Slowest relaxation of a stirred mixture of 3 species

N particles react by
2A ⇌ 2C, k = 1 forward, 4 back
A + B ⇌ 2C, k = 1 forward, 2 back
2B ⇌ 2C, k = 1 forward, 1 back
at rates k·nn′/N, or k·n(n − 1)/N for like reactants. Bound the master equation's least nonzero decay rate Δ, over all compositions, as N → ∞.

All bounds are rounded outwards (lower ones down, upper ones up). The percentage width comes from the printed bounds.

Write dp/dt = −Hp/N. Detailed balance holds at A:B:C = 2:1:1, so H is similar to a sum of positive terms hᵢⱼ, one for each pair of particles. Two particles: H = [[2,0,0,−8], [0,1,0,−4], [0,0,2,−2], [−2,−1,−2,14]] on AA,AB,BB,CC; and H = 0 on any other pair. So a pair term has norm at most 15.729.

Upper bounds. The fractions obey a′ = −2a² − ab + 10c², b′ = −ab − 2b² + 4c², c′ = 2a² + 2ab + 2b² − 14c². Near an equilibrium, linear observables are eigenfunctions up to an error of order 1/√N, so each nonzero eigenvalue x of the linearized dynamics is at least Δ. Its matrix is minus the Jacobian. For example, by composition A:B:C,
2:1:1 has [[9,2,−20], [1,6,−8], [−10,−8,28]]/4, x(4x² − 43x + 52) = 0, so Δ ≤ (43 − 3√113)/8 ≤ 1.38870.

Lower bounds. H² sums products of pair terms that coincide (≥ 0), share one particle (T) or are disjoint (R ≥ 0). If T + tR ≥ κH for n particles and some fixed t, averaging over the n-subsets of N particles gives T + tR(n − 3)/(N − 3) ≥ κH(N − 2)/(n − 2). For large N the left side is at most H², so Δ ≥ κ/(n − 2). For n = 3, κ is the least generalized eigenvalue away from the zero mode. On the classes of connected states on which H acts:
AAA,AAB,ABB,ACC,BBB,BCC: H = [[6,0,0,−8,0,0], [0,4,0,−4,0,−8], [0,0,4,−2,0,−4], [−6,−2,−2,14,0,0], [0,0,0,0,6,−2], [0,−2,−2,0,−6,14]], T = [[24,0,0,−32,0,0], [0,10,0,−12,0,−16], [0,0,10,−4,0,−12], [−24,−6,−4,36,0,24], [0,0,0,0,24,−8], [0,−4,−6,12,−24,12]], (2κ − 5)(κ − 4)²(κ² − κ − 4) = 0, κ = (1 − √17)/2
AAC,ABC,BBC,CCC: H = [[2,0,0,−24], [0,1,0,−12], [0,0,2,−6], [−2,−1,−2,42]], T = [[32,16,32,−672], [16,8,16,−336], [8,4,8,−168], [−56,−28,−56,1176]], κ²(κ − 28) = 0, κ = 0
That proves nothing.
For n = 4, t = 1, κ is the least generalized eigenvalue away from the zero mode. On the classes of connected states on which H acts:
the 9 states connected to AAAA: κ = 0.8676
AAAC,AABC,ABBC,ACCC,BBBC,BCCC: H = [[6,0,0,−24,0,0], [0,4,0,−12,0,−24], [0,0,4,−6,0,−12], [−6,−2,−2,42,0,0], [0,0,0,0,6,−6], [0,−2,−2,0,−6,42]], T + R = [[120,32,32,−768,0,0], [48,58,48,−372,96,−720], [24,24,34,−180,48,−372], [−192,−62,−60,1284,0,72], [0,8,8,0,48,−192], [0,−60,−62,36,−192,1212]], 2κ⁵ − 135κ⁴ + 2749κ³ − 16228κ² + 36032κ − 26368 = 0, κ = 1.559
So Δ ≥ 0.433.

Lower bounds on Δ as n grows. Knabe's version uses only the n-particle gap ε and the pair term's norm, and the other columns are κ/(n − 2):
n | largest matrix | gap ε of H ≥ | Knabe (ε − 15.729)/(n − 2) | t = 0 | t = 1 | t = 100 | seconds
3 | 6 | 1.28 | none | fails (≈ −1.6) | fails (≈ −1.6) | fails (≈ −1.6) | 0.01
4 | 9 | 3.364 | none | fails (≈ −0.58) | 0.433 | 0.779 | 0.02
5 | 12 | 5.055 | none | fails (≈ −0.040) | 1.00 | 1.18 | 0.03
7 | 20 | 8.057 | none | 0.745 | 1.21 | 1.339 | 0.03
10 | 36 | 12.31 | none | 1.09 | 1.292 | 1.3804 | 0.03
15 | 72 | 19.28 | 0.273 | 1.18 | 1.333 | 1.3868 | 0.06
25 | 182 | 33.18 | 0.758 | 1.22 | 1.358 | 1.38777 | 0.2

So 1.38777 ≤ Δ ≤ 1.38870, a width of 0.067% of the upper bound. A worst state (uncertified) at n = 25, t = 100 has mean composition 49:27:24%, against 50:25:25% for the best equilibrium above.